13 repelling beads joined by 18 springs

Classical beads a to m move in a plane. Each of the springs ab, bc, bf, bi, cd, cg, de, dk, dm, ef, eh, el, fg, gh, gk, hi, ij, ik has the energy r²/2, and each of the 78 pairs of beads adds 1/r, r being their distance. Springs can cross. Enclose the lowest energy E₀.

Bounds are rounded outwards (lower ones down, upper ones up), the best c down, and energies in other dimensions up. Unless stated otherwise, gaps come from the printed bounds.

For any w > 0, 1/r ≥ m(w) − wr²/2 with m = (3/2)w^(1/3), and equality at w = 1/r³. Giving each pair a weight w leaves Σ m(w) plus a quadratic form in the positions, with the matrix Ω = L − L(w), where L is the springs' graph Laplacian and L(w) that of the weights. So Ω ⪰ 0 proves E₀ ≥ Σ m(w).

Equal weights. The degrees are 1, 4, 3, 4, 4, 3, 4, 3, 4, 1, 3, 1, 1, and det(λ − L) = λ(λ − 3)(λ² − 4λ + 2)(λ³ − 9λ² + 20λ − 10)²(λ³ − 11λ² + 34λ − 26). Its lowest nonzero root, 0.5858, must cover the eigenvalue 13w of L(w), so w = 0.04506 (rounded down) and E₀ ≥ 41.63.

Paths. There are 18, 34, 22, 4 pairs at graph distances D = 1, 2, 3, 4. Try w = c/D³. By Cauchy–Schwarz a pair's r² is at most D times the sum of r² along a shortest path, so it loads each spring there by c/D², shared equally among such paths. The loads, divided by c, are
bi de: 1 + 6/4 + 5/9 = 3.0556
ab dm el ij: 1 + 3/4 + 6/9 + 2/16 = 2.5417
bc bf cd dk ef eh hi ik: 1 + 4/4 + (7/2)/9 + 1/16 = 2.4514
cg fg gh gk: 1 + 3/4 + 1/9 = 1.8611
Loads up to 1 keep Ω ⪰ 0, so c ≈ 0.3273. The unrounded c gives m ≈ 1.0337, 0.5169, 0.3446, 0.2584 and E₀ ≥ 44.79. Testing Ω directly allows c = 0.4708, for 50.56.

Free weights. E is convex in the Gram matrix of the beads, so its minimum in 12 dimensions is easy to find, and its unrounded distances give the best w, here rounded down.
pairs | D | r | w | m | r in 2D
ab dm el ij | 1 | 1.409 | 0.357 | 1.0641 | 1.39–1.43
bc bf cd dk ef eh hi ik | 1 | 1.427 | 0.343 | 1.0500 | 1.15–1.98
bi de | 1 | 1.660 | 0.218 | 0.9028 | 1.67
cg fg gh gk | 1 | 1.218 | 0.552 | 1.2305 | 0.81–1.65
ac af cm fl hj hl jk km | 2 | 2.578 | 0.0583 | 0.5816 | 2.31–3.37
ai bj dl em | 2 | 2.786 | 0.0462 | 0.5382 | 2.71–2.81
bd be di ei | 2 | 2.597 | 0.0571 | 0.5776 | 2.31–3.11
bg dg eg gi | 2 | 1.606 | 0.241 | 0.9335 | 1.51–1.83
bh bk ce ci df dh ek fi | 2 | 2.160 | 0.0991 | 0.6941 | 1.04–2.67
cf ck fh hk | 2 | 1.584 | 0.251 | 0.9462 | 1.28–1.64
ch fk | 2 | 2.240 | 0.0889 | 0.6695 | 1.23–2.64
ad ae bl bm dj ej il im | 3 | 3.891 | 0.0169 | 0.3849 | 3.48–4.51
ag gj gl gm | 3 | 2.969 | 0.0382 | 0.5052 | 2.84–3.25
ah ak cj cl fj fm hm kl | 3 | 3.486 | 0.0236 | 0.4303 | 2.44–4.04
aj lm | 3 | 3.478 | 0.0237 | 0.4309 | 3.38
al am jl jm | 4 | 5.069 | 0.00767 | 0.2958 | 4.37–5.90
Ω has the diagonal 0.322, 2.106, 0.809, 2.106, 2.106, 0.809, 0.675, 0.809, 2.106, 0.322, 0.809, 0.322, 0.322, and exact elimination finds only the positive pivots 0.322, 0.821, 0.443, 1.28, 1.78, 0.236, 0.130, 0.187, 0.09, 0.005, 0.004, 0.001. So E₀ ≥ 53.49. Weights of 14 digits (0.02 s) give 53.53, and with the best of 150 descents in 2D,
53.53 ≤ E₀ ≤ 56.14.

Relative to the upper bound, the gap is 26% with equal weights, 20% with paths, 9.9% with the best c and 4.6% with free weights. The relaxed optimum spans 4 dimensions (numerically), with Σx² = 25.0, 9.94, 9.94, 0.897 along its principal axes. The trial has Σx² = 31.7, 17.9. Of the gap, from unrounded values, 4.9% is the quadratic form Ω, and the tangents lose 95.1%, led by the rows of bh (28.0%), cg (20.8%) and bc (18.3%). The best energies found in 1D (78.44) and in 3D (53.60) obey the same bound.